Whole electrons as constraints: difluorovinylidene (C₂F₂) as the C1–F1 bond stretches, (4e, 5o)

The model geometry is planar C2v, with these bond lengths in Å: C1–F1, C1–F2 1.30; C1–C2 1.35. Angle: F1–C1–F2 114°. From there C1–F1 is set to r = 1.3, 1.9, 2.2 and 2.6 Å, the pieces moving rigidly. At each point H is the Coulomb Hamiltonian of 4 electrons in the 5 active orbitals of a ¹A′ CASSCF/STO-3G solution, with 13 inner orbitals (11 a′, 2 a″) kept full. This finite model is defined by its integrals in double precision, and its lower bounds say nothing about the continuum.

The active orbitals are rotated to diagonalize their Löwdin population on one side of the bond, A (F1), assigned to A if that exceeds ½, and made natural within each side. At 2.6 Å, A has orbital 1 of these (Cs labels):
1 (a′): F1 2p
2 (a″): π(C1–C2); C1 2p 49%, C2 2p 48%
3 (a′): mixed; C1 2p 59%, C2 2p 20%
4 (a″): π*(C1–C2); C2 2p 52%, C1 2p 46%
5 (a′): on C2; C2 2p 79%, C1 2p 17%

E(r) is H's lowest singlet eigenvalue, in millihartree (mEh) from −270.738 hartree, and the stretching energy is E(2.6 Å) − E(1.3 Å). Do the density-matrix lower bounds share out fractions of an electron, and what does it buy to forbid that?

Energy bounds are rounded outwards (lower ones down, upper ones up). The gaps and percentages that follow come from the printed numbers.

⟨H⟩ is linear in the one- and two-electron density matrices (the moments), so its minimum under conditions that every state obeys is a lower bound, here certified in interval arithmetic. The minimizing moments are called the optimum. With annihilators a, occupations n = a†a and their total N, ⟨B†B⟩ ≥ 0 for any linear combination B of monomials aa (D), a†a† (Q) or a†a (G). For aaa (T1) or a†aa (T2), the three-electron terms cancel in ⟨B†B + BB†⟩ ≥ 0. The moments are spin-invariant, and obey the sum rules ⟨X(N − 4)⟩ = ⟨XS_z⟩ = 0 for X = 1 or a†a.

A count K, meaning a sum of occupations with integer coefficients, has integer eigenvalues, so ⟨(K − j)(K − j − 1)⟩ ≥ 0 for every whole j. This cut is linear in the moments. It says that if ⟨K⟩ has the fractional part f, then K's variance is at least f(1 − f), where G only asks for 0.

Full CI gives a numerically exact trial state Ψ, and a stretching energy of 109.669 mEh. Each lower bound below is followed by its gap to the trial energy, as a share of that. N_A counts the active electrons on A, and is listed by its mean and variance (rounded and uncertified).
r | E ≤ | N_A in Ψ | E ≥ by DQG | its N_A | E ≥ by DQG+T1+T2 | its N_A
1.3 Å | 0.021 | 1.172, 0.388 | −1.688 (1.6%) | 1.170, 0.387 | 0.003 (0.016%) | 1.172, 0.388
1.9 Å | 59.007 | 1.017, 0.165 | 53.64 (4.9%) | 1.016, 0.161 | 58.767 (0.22%) | 1.017, 0.164
2.2 Å | 93.422 | 1.000, 0.065 | 87.15 (5.7%) | 1.000, 0.063 | 92.915 (0.46%) | 0.999, 0.064
2.6 Å | 109.690 | 0.999, 0.012 | 102.67 (6.4%) | 0.999, 0.012 | 108.908 (0.71%) | 0.999, 0.012
At 2.6 Å neither optimum clearly breaks the cut for N_A, but other counts can still be too sharp.

At 2.6 Å, Ψ has the leading weights |12100⟩ 0.917, |10120⟩ 0.046, |11011⟩ 0.016, |11110⟩ 0.0067 (digits are occupations), and the mean occupations 1.00, 1.88, 0.98, 0.12, 0.02. The DQG optimum has 1.00, 1.80, 1.04, 0.13, 0.04. A search over coefficients 0 and ±1 now adds, one at a time, cuts that are violated by over 0.001 (n with no arrow counts both spins). Each line describes the optimum under the cuts above it, only the first few are shown, and a sum marked ≈ was taken before rounding. From DQG, each line's cut is the best of up to six tried.

From DQG, where E ≥ 102.67:
K = n₂ + n₄ has the mean 1.799 + 0.127 ≈ 1.926 and, from its terms' variances and covariances, the variance 0.261 + 0.213 + 2(−0.219) ≈ 0.036, below 0.926×0.074 = 0.069 (in Ψ, 1.999 and 0.003). Imposing ⟨(K − 1)(K − 2)⟩ ≥ 0 gives E ≥ 102.98, with 4.4% of the gap closed.

At 1.9 Å, the orbitals are 1 [F1 2p, a′], 2 [π(C1–C2), a″], 3 [on C1, a′], 4 [π*(C1–C2), a″] and 5 [on C2, a′], with the first on A. Ψ has the leading weights |12100⟩ 0.779, |22000⟩ 0.086, |02200⟩ 0.069, |10120⟩ 0.043, and the mean occupations 1.02, 1.88, 0.97, 0.12, 0.01. The DQG optimum has 1.02, 1.86, 0.98, 0.13, 0.02.

From DQG, where E ≥ 53.64:
K = n₂ + n₄ has the mean 1.9892 and the variance 0.0064, below 0.9892×0.0108 = 0.0107 (in Ψ, 1.9990 and 0.0021). Imposing ⟨(K − 1)(K − 2)⟩ ≥ 0 gives E ≥ 53.68, with 0.7% of the gap closed.

The lower bounds after a few rounds of such cuts, with the share of each gap that the cut for N_A alone closes, and that all of them close (– if the search found none violated by over 0.001 at the start, or there was no gap):
r | DQG and cuts | N_A alone | all cuts | DQG+T1+T2 and cuts | N_A alone | all cuts
1.3 Å | −1.688 (1.6%) | – | – | 0.003 (0.016%) | – | –
1.9 Å | 53.68 (4.9%) | – | 0.7% | 58.767 (0.22%) | – | –
2.2 Å | 87.39 (5.5%) | – | 3.8% | 92.915 (0.46%) | – | –
2.6 Å | 102.98 (6.1%) | – | 4.4% | 108.908 (0.71%) | – | –

At 2.6 Å, DQG with cuts (0.2 s, the whole search included) is still looser than DQG+T1+T2 without (0.2 s). In this orbital space the stretching energy is at least 102.67 − 0.021 = 102.649 mEh by DQG, and at least 108.908 − 0.021 = 108.887 by DQG+T1+T2.